# Second-order perturbation theory made rigorous with dressed annihilators: one Si–Si σ bond and one lone pair of the singlet [SiH3][Si][SiH3]

The singlet H₆Si₃ (SMILES [SiH3][Si][SiH3], with its heavy atoms numbered from the left). Bond lengths in Å: Si1–Si2 2.31. We keep 4 electrons in 3 localized RHF/cc-pVDZ orbitals, and freeze the other 44. Filled in the mean field: 1 = σ(Si1–Si2), 2 = sp(Si2). Empty: 3 = σ*(Si1–Si2).

H = Σ h_pq E_pq + ½ Σ (pq|rs) (E_pq E_rs − δ_qr E_ps), where E_pq = a†_p↑ a_q↑ + a†_p↓ a_q↓. It is defined by these rounded integrals, in units of 5 millihartree, with h_pq = h_qp and (pq|rs) = (qp|rs) = (rs|pq). Any others are zero.
h11 = −316, h22 = −280, h33 = −195, h12 = −28, h13 = 20, h23 = 14
(11|11) = 98, (11|22) = 57, (11|33) = 76, (22|22) = 86, (22|33) = 58, (33|33) = 68
(12|12) = 3, (13|13) = 15, (23|23) = 7
(11|12) = 5, (11|13) = 2, (11|23) = −9, (22|12) = 3, (22|13) = −12, (22|23) = 2, (33|12) = 3, (33|23) = −5
(12|13) = −2, (12|23) = −3, (13|23) = −1

Proved bounds are rounded outwards, and the gaps between them come from the printed numbers. Means, estimates and other approximate numbers below are rounded one at a time, so a list of them can miss its exact total in the last digit, and one that shows as zero may just be small.

The aim is to bound the lowest energy E of 4 electrons from below. The plan, which follows Hastings, is to square operators that annihilate the ground state to first order in the repulsion. Write E12 for E_pq with p = 1 and q = 2, n1 = E11, T12 = E12 + E21, a1 = a_1↑ and |A|² = A†A.

## Normal order about the mean field

The mean-field determinant Φ = |220⟩ has the energy −786, which is worked out below. Let i and j run over its filled orbitals and a and b over its empty ones, and count holes and excited electrons by x1 = 2 − n1, x2 = 2 − n2 and x3 = n3. Then
H = −786 + F + V + V† + W,
where V = ½ Σ (ia|jb) E_ai E_bj excites two electrons:
V = 7.5 E31² − E31E32 + 3.5 E32²
W is the rest of the repulsion, written with operators X_pq (p ≤ q) that give zero on Φ: the de-excitations E_ia, the T_ij and T_ab, and δn_p, which is n_p less its value in Φ. It is Σ (pq|rs) X_pq† X_rs, with a factor ½ on each term in which neither X is a de-excitation. That leaves a one-electron operator F. It is the Fock operator, measured from Φ,
107 x1 + 83 x2 + 51 x3 − 20 T12 + T13
less the self-repulsion that W gives to a single hole or excited electron, which is ½ Σ_k (ik|kj) or ½ Σ_c (ac|cb), summed over the orbitals on its own side:
F = 56.5 x1 + 38.5 x2 + 17 x3 − 16 T12 + T13

## A trial state

H is small enough to diagonalize numerically, so we use the ground state and its energy to choose a short trial state, allowing up to seven configurations and 26 determinants in all. For an upper bound, mix these configurations, where |↑↓2⟩ means a†_1↑ a†_2↓ a†_3↑ a†_3↓ acting on the vacuum, and so on:
φ1 = |220⟩
φ2 = |022⟩
φ3 = |202⟩
φ4 = |↑↓2⟩ − |↓↑2⟩
The determinant |220⟩ has the energy −2·316 − 2·280 + 98 + 86 + 4·57 − 2·3 = −786. By the Slater–Condon rules, the lower triangle of ⟨φi|H + 786|φj⟩ is
φ1: 0
φ2: 15, 208
φ3: 7, 3, 204
φ4: 2, −36, −32, 348
Take ψ = 50 φ1 − 4 φ2 − 2 φ3 − φ4. Then ⟨ψ|H + 786|ψ⟩ = −3476 and ⟨ψ|ψ⟩ = 2522, so E ≤ −786 − 3476/2522 ≤ −787.37.

For comparison, second-order perturbation theory lowers the energy by Σ (ia|jb)(2 (ia|jb) − (ib|ja))/(ε_a + ε_b − ε_i − ε_j). With the diagonal of the Fock matrix as ε, and one term for each set of orbitals, that is 225/316 + 2/292 + 49/268 ≈ 0.90. It is an estimate, and not a bound in either direction.

## Dropping the rest of the repulsion

W gives zero on Φ, so dropping it costs nothing at first order. But it has to be nonnegative, and the factor ½, or the rounding of the integrals, can spoil that. Add a little of some |X|², and pay for that out of F, using |E_ia|² ≤ x_i + x_a, δn_p² ≤ 2 x_p, and T_pq² ≤ 2 x_p + 2 x_q for two filled or two empty orbitals. Where W has some to spare, it can give to F instead, because an integer q has q² ≥ ±q. We tune these amounts numerically for the best bound, together with the weights of the squares in the next section.

Since the δn add up to zero, δn3 can be eliminated, and an exact Cholesky factorization of the coefficients then shows that
W + 0.5 T12² + 0.7|E23|² − 3.4 δn1² − 0.5 δn2² − δn3² − 0.5(δn1 + δn3)² ≥ 0.
Use (δn1 + δn3)² ≥ −x1 + x3. The terms after W are at most −1.9 x1 + 1.2 x2 − 0.8 x3, which comes out of F.

## Dressing the annihilators

To first order the ground state is (1 − ½ Σ t_iajb E_ai E_bj) Φ, for some amplitudes t. To that order it is annihilated by a_a + θ_a and by a_i† + θ_i, where
θ_a = Σ t_iajb a_i E_bj (summed over i, j, b) and θ_i = −Σ t_iajb a_a† E_bj (summed over a, j, b).
Square each of these with a weight w_p, and add its partner w_p |θ_p†|², and the same for spin down. The squares contain w_p x_p, which comes out of F. Their cross terms add up to exactly V + V† if
t_iajb = (ia|jb)/(w_i + w_a + w_j + w_b).
What remains is the anticommutator w_p (θ†θ + θθ†), in which the partner has cancelled the terms with six fermion operators. To bound it, expand θ = Σ c_m m, where each m is a different product of three operators that create holes or excited electrons. Each m†m + mm† is at most 1. If m and m′ have no factor in common, m† anticommutes with m′. If they share one or two factors, their cross terms are at most ½ |c c′| or |c c′| times the number of holes and excited electrons in the spin orbitals that they don't share.

The constants add up to the second-order formula with w_a in place of ε_a and −w_i in place of ε_i, so the weights should be as large as F allows. Its coefficients of x, after paying for W, are (58.4, 37.3, 17.8). There are as many holes as excited electrons, so a chemical potential can move any amount from one side to the other. Only the sums w_i + w_a matter, and the tightest limit is about w2 + w3 ≤ 55.1. It can be worth exceeding a limit, but then the leftover one-electron operator goes negative, and that is paid for below. To avoid that, some must also be kept back for the cross terms, and a term b T_pq between two filled or two empty orbitals needs the amounts kept back from them to have a product of about b² or more. We alternate between tuning and adjusting what is kept back for the cross terms, and stop after three adjustments. Tuning the weights numerically, together with the changes to W, gives
w1 = 39, w2 = 17, w3 = 17
The second-order formula then gives 225/112 + 2/90 + 49/68 ≈ 2.75.
With Σ for the sum over the two spins, and rounding up,
θ1 = −(15/112) a3†E31 + (1/90) a3†E32
39 Σ (θ1†θ1 + θ1θ1†) ≤ 1.41 + 0.06 x1 + 0.06 x2
θ2 = (1/90) a3†E31 − (7/68) a3†E32
17 Σ (θ2†θ2 + θ2θ2†) ≤ 0.37 + 0.02 x1 + 0.02 x2
θ3 = (15/112) a1E31 − (1/90) a1E32 − (1/90) a2E31 + (7/68) a2E32
17 Σ (θ3†θ3 + θ3θ3†) ≤ 0.98 + 0.33 x1 + 0.33 x2

Subtracting all this leaves the one-electron operator
18.99 x1 + 19.89 x2 + 0.8 x3 − 16 T12 + T13
It is zero in Φ. Filling the lowest eigenvectors of its matrix, with their eigenvalues bounded in exact arithmetic, shows that it is never below −0.27. Hence
E ≥ −786 − 1.41 − 0.37 − 0.98 − 0.27 = −789.03

The lower bound is at most 1.66 below the upper bound. Evaluating each nonnegative part in ψ shows where that slack lies.

| part | slack |
| --- | --- |
| the squares of the dressed operators | 0.60 |
| their partners | 0.02 |
| the bounds on the anticommutators | 0.02 |
| the dropped W, and the bounds on the terms added to it | 0.54 |
| the leftover one-electron operator | 0.47 |
| rounding of the total and of the rows above | 0.01 |

We also tried keeping parts of |E13|² and |E23|² back from W and dressing them too, but that raised the bound by only about 0.08, so we stay with the simpler proof. For such a try we roughly estimate each de-excitation's gain, and take up to four, in the order of their orbitals, from those whose estimates are over 8% of the largest.

## Result

So −789.03 ≤ E ≤ −787.37 is proved for this Hamiltonian. The window is 1.66 wide (about 8.3 millihartree), against the 1.37 by which the upper bound lies below the mean-field determinant. Diagonalizing in floating point gives E ≈ −787.41, which isn't part of the proof.

# The same method for one C–N σ bond and one N–O σ bond of formaldonitrone with its H4–C–N–O dihedral at 55°

Formaldonitrone (CH₃NO, SMILES C=[NH+][O-]), turned about its C–N bond so that the dihedral H4–C–N–O is 55° (from 0°). Bond lengths in Å: C–N 1.29; N–O 1.24. We keep 4 electrons in 4 delocalized RHF/6-31G* orbitals, named by their main parts, and freeze the other 20. Filled in the mean field: 1 = σ(N–O) + σ(C–N), 2 = σ(N–O) − σ(C–N). Empty: 3 = σ*(N–O) − σ*(C–N), 4 = σ*(N–O) + σ*(C–N).

H = Σ h_pq E_pq + ½ Σ (pq|rs) (E_pq E_rs − δ_qr E_ps), where E_pq = a†_p↑ a_q↑ + a†_p↓ a_q↓. It is defined by these rounded integrals, in millihartree, with h_pq = h_qp and (pq|rs) = (qp|rs) = (rs|pq). Any others are zero.
h11 = −3109, h22 = −2752, h33 = −1616, h44 = −1412, h12 = −8, h13 = −266, h14 = 89, h23 = −2, h24 = −238, h34 = −57
(11|11) = 728, (11|22) = 650, (11|33) = 659, (11|44) = 586, (22|22) = 670, (22|33) = 587, (22|44) = 624, (33|33) = 668, (33|44) = 535, (44|44) = 638
(12|12) = 179, (13|13) = 136, (14|14) = 51, (23|23) = 85, (24|24) = 130, (34|34) = 101
(11|12) = 39, (11|13) = 96, (11|14) = −40, (11|23) = −21, (11|24) = 75, (11|34) = 34, (22|12) = −31, (22|13) = 51, (22|14) = −25, (22|23) = 12, (22|24) = 75, (22|34) = 2, (33|12) = 86, (33|13) = 34, (33|14) = −49, (33|23) = −61, (33|24) = 39, (33|34) = 76, (44|12) = −69, (44|13) = 63, (44|14) = −7, (44|23) = 43, (44|24) = 75, (44|34) = −34
(12|13) = −31, (12|14) = −13, (12|23) = −68, (12|24) = −2, (12|34) = 116, (13|14) = 2, (13|23) = 51, (13|24) = 87, (13|34) = −27, (14|23) = 48, (14|24) = −31, (14|34) = −27, (23|24) = 14, (23|34) = −59, (24|34) = 24

The aim is to bound the lowest energy E of 4 electrons from below.

## Normal order about the mean field

The mean-field determinant Φ = |2200⟩ has the energy −8082, which is worked out below. Let i and j run over its filled orbitals and a and b over its empty ones, and count holes and excited electrons by x1 = 2 − n1, x2 = 2 − n2, x3 = n3 and x4 = n4. Then
H = −8082 + F + V + V† + W,
where V = ½ Σ (ia|jb) E_ai E_bj excites two electrons:
V = 68 E31² + 2 E31E41 + 51 E31E32 + 87 E31E42 + 25.5 E41² + 48 E41E32 − 31 E41E42 + 42.5 E32² + 14 E32E42 + 65 E42²
W is the rest of the repulsion, written with operators X_pq (p ≤ q) that give zero on Φ: the de-excitations E_ia, the T_ij and T_ab, and δn_p, which is n_p less its value in Φ. That leaves a one-electron operator F. It is the Fock operator, measured from Φ,
1260 x1 + 961 x2 + 655 x3 + 827 x4 + T14 − T23 − T34
less the self-repulsion that W gives to a single hole or excited electron, which is ½ Σ_k (ik|kj) or ½ Σ_c (ac|cb), summed over the orbitals on its own side:
F = 806.5 x1 + 536.5 x2 + 270.5 x3 + 457.5 x4 + 4 T12 + T14 − T23 − 22 T34

## A trial state

H is small enough to diagonalize numerically, so we use the ground state and its energy to choose a short trial state, allowing up to seven configurations and 26 determinants in all. For an upper bound, mix these configurations, where |↑↓20⟩ means a†_1↑ a†_2↓ a†_3↑ a†_3↓ acting on the vacuum, and so on:
φ1 = |2200⟩
φ2 = |↑↑↓↓⟩ + |↑↓↑↓⟩ − 2|↑↓↓↑⟩ − 2|↓↑↑↓⟩ + |↓↑↓↑⟩ + |↓↓↑↑⟩
φ3 = |0220⟩
φ4 = |2002⟩
φ5 = |2020⟩
φ6 = |↑↓20⟩ − |↓↑20⟩
φ7 = |↑↓02⟩ − |↓↑02⟩
The determinant |2200⟩ has the energy −2·3109 − 2·2752 + 728 + 670 + 4·650 − 2·179 = −8082. By the Slater–Condon rules, the lower triangle of ⟨φi|H + 8082|φj⟩ is
φ1: 0
φ2: −522, 35652
φ3: 136, 174, 2862
φ4: 130, 174, 0, 2648
φ5: 85, 696, 179, 101, 2392
φ6: −102, 318, 164, 0, 304, 5514
φ7: 62, −414, 0, −152, 0, 202, 6206
Take ψ = 200 φ1 + 3 φ2 − 9 φ3 − 10 φ4 − 7 φ5 + 4 φ6 − 2 φ7. Then ⟨ψ|H + 8082|ψ⟩ = −1076972 and ⟨ψ|ψ⟩ = 40378, so E ≤ −8082 − 1076972/40378 ≤ −8108.6.

For comparison, second-order perturbation theory lowers the energy by Σ (ia|jb)(2 (ia|jb) − (ib|ja))/(ε_a + ε_b − ε_i − ε_j). With the diagonal of the Fock matrix as ε, and one term for each set of orbitals, that is 18496/3830 + 8/4002 + 5202/3531 + 22788/3703 + 2601/4174 + 1922/3875 + 7225/3232 + 392/3404 + 16900/3576 ≈ 20.7.

## Dropping the rest of the repulsion

W gives zero on Φ, so dropping it costs nothing at first order. But it has to be nonnegative, and the factor ½, or the rounding of the integrals, can spoil that. Add a little of some |X|², and pay for that out of F, using |E_ia|² ≤ x_i + x_a, δn_p² ≤ 2 x_p, and T_pq² ≤ 2 x_p + 2 x_q for two filled or two empty orbitals. Where W has some to spare, it can give to F instead, because an integer q has q² ≥ ±q.

Since the δn add up to zero, δn4 can be eliminated, and an exact Cholesky factorization of the coefficients then shows that
W + δn1² + 4 δn2² + 4 δn3² + 10 δn4² + 33|E13|² + 14|E23|² + 20|E24|² + T34² ≥ 0.
The terms after W are at most 35 x1 + 42 x2 + 57 x3 + 42 x4, which comes out of F.

## Dressing the annihilators

The constants add up to the second-order formula with w_a in place of ε_a and −w_i in place of ε_i, so the weights should be as large as F allows. Its coefficients of x, after paying for W, are (771.5, 494.5, 213.5, 415.5). Only the sums w_i + w_a matter, and the tightest limit is about w2 + w3 ≤ 708. It can be worth exceeding a limit, but then the leftover one-electron operator goes negative, and that is paid for below. Tuning the weights numerically, together with the changes to W, gives
w1 = 596, w2 = 317, w3 = 317, w4 = 512
The second-order formula then gives 18496/1826 + 8/2021 + 5202/1547 + 22788/1742 + 2601/2216 + 1922/1937 + 7225/1268 + 392/1463 + 16900/1658 ≈ 44.9.
With Σ for the sum over the two spins, and rounding up,
θ1 = −(136/1826) a3†E31 − (2/2021) a3†E41 − (51/1547) a3†E32 − (87/1742) a3†E42 − (2/2021) a4†E31 − (51/2216) a4†E41 − (48/1742) a4†E32 + (31/1937) a4†E42
596 Σ (θ1†θ1 + θ1θ1†) ≤ 13.4 + 4.7 x1 + 6.4 x2 + 8.2 x3 + 8.5 x4
θ2 = −(51/1547) a3†E31 − (48/1742) a3†E41 − (85/1268) a3†E32 − (14/1463) a3†E42 − (87/1742) a4†E31 + (31/1937) a4†E41 − (14/1463) a4†E32 − (130/1658) a4†E42
317 Σ (θ2†θ2 + θ2θ2†) ≤ 10.1 + 4.8 x1 + 3.9 x2 + 7.5 x3 + 7.3 x4
θ3 = (136/1826) a1E31 + (2/2021) a1E41 + (51/1547) a1E32 + (87/1742) a1E42 + (51/1547) a2E31 + (48/1742) a2E41 + (85/1268) a2E32 + (14/1463) a2E42
317 Σ (θ3†θ3 + θ3θ3†) ≤ 10.2 + 8.5 x1 + 8.6 x2 + 3.7 x3 + 4.3 x4
θ4 = (2/2021) a1E31 + (51/2216) a1E41 + (48/1742) a1E32 − (31/1937) a1E42 + (87/1742) a2E31 − (31/1937) a2E41 + (14/1463) a2E32 + (130/1658) a2E42
512 Σ (θ4†θ4 + θ4θ4†) ≤ 11.4 + 7.4 x1 + 7.1 x2 + 5 x3 + 3.9 x4

Subtracting all this leaves the one-electron operator
150.1 x1 + 151.5 x2 − 127.9 x3 − 120.5 x4 + 4 T12 + T14 − T23 − 22 T34
It is zero in Φ. Filling the lowest eigenvectors of its matrix, with their eigenvalues bounded in exact arithmetic, shows that it is never below −0.3. Hence
E ≥ −8082 − 13.4 − 10.1 − 10.2 − 11.4 − 0.3 = −8127.4

The lower bound is at most 18.8 below the upper bound.

| part | slack |
| --- | --- |
| the squares of the dressed operators | 8.5 |
| their partners | 0.2 |
| the bounds on the anticommutators | 1.2 |
| the dropped W, and the bounds on the terms added to it | 8.1 |
| the leftover one-electron operator | 0.7 |
| rounding of the total and of the rows above | 0.1 |

We also tried keeping parts of |E13|², |E23|² and |E24|² back from W and dressing them too, but tuning showed that little or nothing is worth keeping, so we stay with the simpler proof.

## Result

So −8127.4 ≤ E ≤ −8108.6 is proved for this Hamiltonian. The window is 18.8 millihartree wide, against the 26.6 by which the upper bound lies below the mean-field determinant. Diagonalizing in floating point gives E ≈ −8110.1, which isn't part of the proof.